Replacing the long-range repulsion in a C₁₂H₁₀ hydrocarbon with two hexagons by a short-range lower bound

The molecule is C₁₂H₁₀, with the SMILES C=C1C=CC2=CC=CC(=C)C2=C1. Its 12 carbons, numbered in that order, have one π orbital each, and the 13 bonds are 1–2–…–10, 11–12, 2–12, 5–11 and 9–11. The Hamiltonian is H = −t Σ hᵢⱼ + U Σ nᵢ↑nᵢ↓ + Σ Vᵢⱼ(nᵢ − 1)(nⱼ − 1), where hᵢⱼ = Σσ (c†ᵢσ cⱼσ + h.c.) hops along a bond. Here t = 2.4 eV and U = 11.26 eV. The geometry is idealized as flat, with bonds of 1.4 Å, regular rings and radial bonds from the rings. The last sum has each pair of atoms once. At r Å apart, Vᵢⱼ is Ohno's form U/√(1 + (Ur/14.4)²) rounded to 0.01 eV, which at the shortest distances gives 7.59 eV at 1.40 Å, 5.25 eV at 2.425 Å and 4.68 eV at 2.80 Å.

E₀ is the lowest energy of this finite Pariser–Parr–Pople model with 12 π electrons. How much of the repulsion can a short-range model keep, while staying below it as an operator?

Bounds are rounded outwards (lower ones down, upper ones up), and the uniform repulsion W is rounded down. Errors come from the printed numbers.

Up to one-body terms the repulsion is ½Σᵢⱼ Vᵢⱼnᵢnⱼ, with Vᵢᵢ = U. Some of its rows are:
atom 1: 11.26, 7.59, 5.25, 3.67, 3.28, 2.51, 2.20, 2.31, 2.87, 2.77, 3.67, 5.25
atom 2: 7.59, 11.26, 7.59, 5.25, 4.68, 3.28, 2.77, 2.87, 3.67, 3.28, 5.25, 7.59
atom 3: 5.25, 7.59, 11.26, 7.59, 5.25, 3.67, 2.87, 2.77, 3.28, 2.77, 4.68, 5.25
atom 4: 3.67, 5.25, 7.59, 11.26, 7.59, 5.25, 3.67, 3.28, 3.67, 2.87, 5.25, 4.68
atom 5: 3.28, 4.68, 5.25, 7.59, 11.26, 7.59, 5.25, 4.68, 5.25, 3.67, 7.59, 5.25
atom 6: 2.51, 3.28, 3.67, 5.25, 7.59, 11.26, 7.59, 5.25, 4.68, 3.28, 5.25, 3.67

Put xᵢ = nᵢ − 1, so that Σxᵢ = 0; all eigenvalues below are on such neutral vectors. If V − W is positive semidefinite on them, dropping ½x·(V − W)x can only lower the energy. This is Onsager's argument, and it leaves the repulsion W and a one-body potential. The simpler model's ground state, tried in the full H, also gives an upper bound. A uniform on-site W can be as large as V's least eigenvalue, 1.584 eV, whose charge pattern is (0.06, −0.26, 0.20, −0.23, 0.45, −0.24, 0.19, −0.21, 0.37, −0.12, −0.51, 0.29). With W = 1.58 eV, the dropped term's mean in H's numerical ground state is spread over V's eigenvectors as follows.

eigenvalue v | ⟨x²⟩ along it | ½(v − 1.58)⟨x²⟩
1.584 | 0.7937 | 0.002
2.092 | 0.6612 | 0.169
2.452 | 0.5912 | 0.258
2.772 | 0.5457 | 0.325
3.294 | 0.5277 | 0.452
4.563 | 0.3898 | 0.581
5.547 | 0.2934 | 0.582
7.275 | 0.1918 | 0.546
9.362 | 0.1855 | 0.722
13.209 | 0.1272 | 0.740
19.182 | 0.0732 | 0.644

A small semidefinite program then chooses, for each of three ranges, a W that is positive semidefinite on neutral vectors and makes that mean nearly least, and V − W ⪰ 0 is checked exactly after rounding. The longest-ranged W is not shown. The table has each entry where some W isn't 0.

atom or pair | V | W on-site | W up to one bond
1 | 11.26 | 5.60 | 5.23
2 | 11.26 | 0.14 | 3.43
3 | 11.26 | 2.41 | 4.52
4 | 11.26 | 2.79 | 4.70
5 | 11.26 | 0.14 | 3.12
6 | 11.26 | 3.31 | 4.21
7 | 11.26 | 0.88 | 5.98
8 | 11.26 | 3.33 | 4.20
9 | 11.26 | 0.14 | 3.77
10 | 11.26 | 5.08 | 5.32
11 | 11.26 | 1.37 | 4.14
12 | 11.26 | 2.48 | 4.46
1–2 | 7.59 | 0 | 1.17
2–3 | 7.59 | 0 | 0.89
2–12 | 7.59 | 0 | 1.18
3–4 | 7.59 | 0 | 1.68
4–5 | 7.59 | 0 | 0.94
5–6 | 7.59 | 0 | 0.80
5–11 | 7.59 | 0 | 1.13
6–7 | 7.59 | 0 | 2.05
7–8 | 7.59 | 0 | 1.86
8–9 | 7.59 | 0 | 0.97
9–10 | 7.59 | 0 | 1.35
9–11 | 7.59 | 0 | 1.20
11–12 | 7.59 | 0 | 1.37

Each interacting model's energy is certified by Barta's inequality in Lieb's cone of spin-reflection-positive states, in about 12 s. The best determinant found, which breaks spin symmetry with |n↑ − n↓| up to 0.73, gives −25.234 eV, which is 1.526 eV above the last row's upper bound. Errors are measured from that bound, as shares of this correlation energy.

W | largest eigenvalue of V − W | dropped term's mean in H's state | Σ⟨nᵢ↑nᵢ↓⟩ in the simpler model | E₀ ≥ | E₀ ≤ | lower bound's error
none (Hartree) | 19.18 | 8.482 | 3.00 | −37.254 | −23.976 | 688%
uniform on-site | 17.60 | 5.021 | 2.67 | −32.778 | −25.303 | 394%
on-site | 17.00 | 4.010 | 2.45 | −31.446 | −25.884 | 307%
up to one bond | 12.41 | 1.749 | 2.35 | −28.694 | −26.521 | 127%
up to two bonds | 6.64 | 0.790 | 2.25 | −27.594 | −26.711 | 55%
all of V | 0.00 | 0.000 | 2.19 | −26.761 | −26.760 | –

Cutting V off in the fluctuations x, while keeping the one-body potential, isn't safe. Taking U alone or U and the bonds' Vᵢⱼ as W leaves least eigenvalues of −9.68 and −11.82 eV in V − W, and gives energies of about −15.461 and −40.306 eV, the first of which is above E₀.